Inner projections for two particles on a sphere, with Lorentzian repulsion

Two spin-½ fermions on the surface of a sphere in ℝ³ have H = −½(∇₁² + ∇₂²) + V, with V = 1/(0.25 + r²) along the chord r, for unit radius. E is the lowest level of symmetry ¹S, whose states are functions of r alone.

Bounds are rounded outwards (lower ones down, upper ones up). Gaps come from the printed numbers.

Write the state as f(r) times the free state with orbital momenta 0 and 0. On f, H = K + V, and means ⟨…⟩ have the weight r on [0, 2]. Here Krᵏ = ¼k(k + 2) rᵏ − k² rᵏ⁻², so Kr² = −4 + 2r² and Kr³ = −9r + (15/4)r³. Its levels are 0, 2, 6, … ⟨Krᵏ⟩ = 0 and ⟨r⟩ = 4/3 give ⟨r²⟩ = 2, ⟨r³⟩ = 16/5, ⟨r⁴⟩ = 16/3, ⟨r⁵⟩ = 64/7, ⟨r⁶⟩ = 16, ⟨r⁷⟩ = 256/9 and ⟨r⁸⟩ = 256/5.

Schwarz's inequality gives V ≥ |g⟩⟨g|/⟨g²/V⟩ for any g. Choosing g = (K − ε)f makes this weaker repulsion solvable: it lifts as many of K's levels above ε as the quadratic form G = ⟨fg⟩ + ⟨g²/V⟩ has negative directions. Try f = 1, with Kf = 0 and 1/V = 0.25 + r²:
⟨(0.25 + r²)f²⟩ = ⟨1/4 + r²⟩ = 1/4 + 2 = 9/4.
So G = (9/4)ε² − ε, negative from 0 to 0.444. Hence E ≥ 0.444.

At ε = 0.586, one level must be lifted:
f = 1 + 0.55r² − 0.13r³
g = −2.786 + 1.17r + 0.7777r² − 0.41132r³
⟨fg⟩ ≈ ⟨−2.786 + 1.17r − 0.7546r² + 0.59436r³ + 0.275635r⁴ − 0.327327r⁵ + 0.0534716r⁶⟩ ≈ −1.5004
⟨g²/V⟩ ≈ ⟨1.940449 − 1.62981r + 7.020685r² − 5.491317r³ − 3.053862r⁴ + 3.951751r⁵ − 0.3153755r⁶ − 0.6397671r⁷ + 0.1691841r⁸⟩ ≈ 1.4980.
G ≈ −0.0024 < 0, so E ≥ 0.586. Bazley's projection on 1, 2, 4, 8 and 16 of K's eigenfunctions gives 0.444, 0.556, 0.5882, 0.591612 and 0.591665669.

Building f from the first n of 1, r², r³, …, with Rayleigh–Ritz in the same, encloses E. Gaps are relative to V's shift of this level, about 0.592.
n | lower | upper | gap | time
2 | 0.556 | 0.599 | 7.3% | 10 ms
3 | 0.5868 | 0.5921 | 0.90% | 50 ms
4 | 0.59134 | 0.59168 | 0.057% | 10 ms
6 | 0.591638 | 0.591667 | 0.0049% | 20 ms
8 | 0.5916641 | 0.5916658 | 0.00029% | 40 ms
12 | 0.5916656814 | 0.5916656871 | 9.6×10⁻⁷% | 70 ms
So 0.5916656814 ≤ E ≤ 0.5916656871.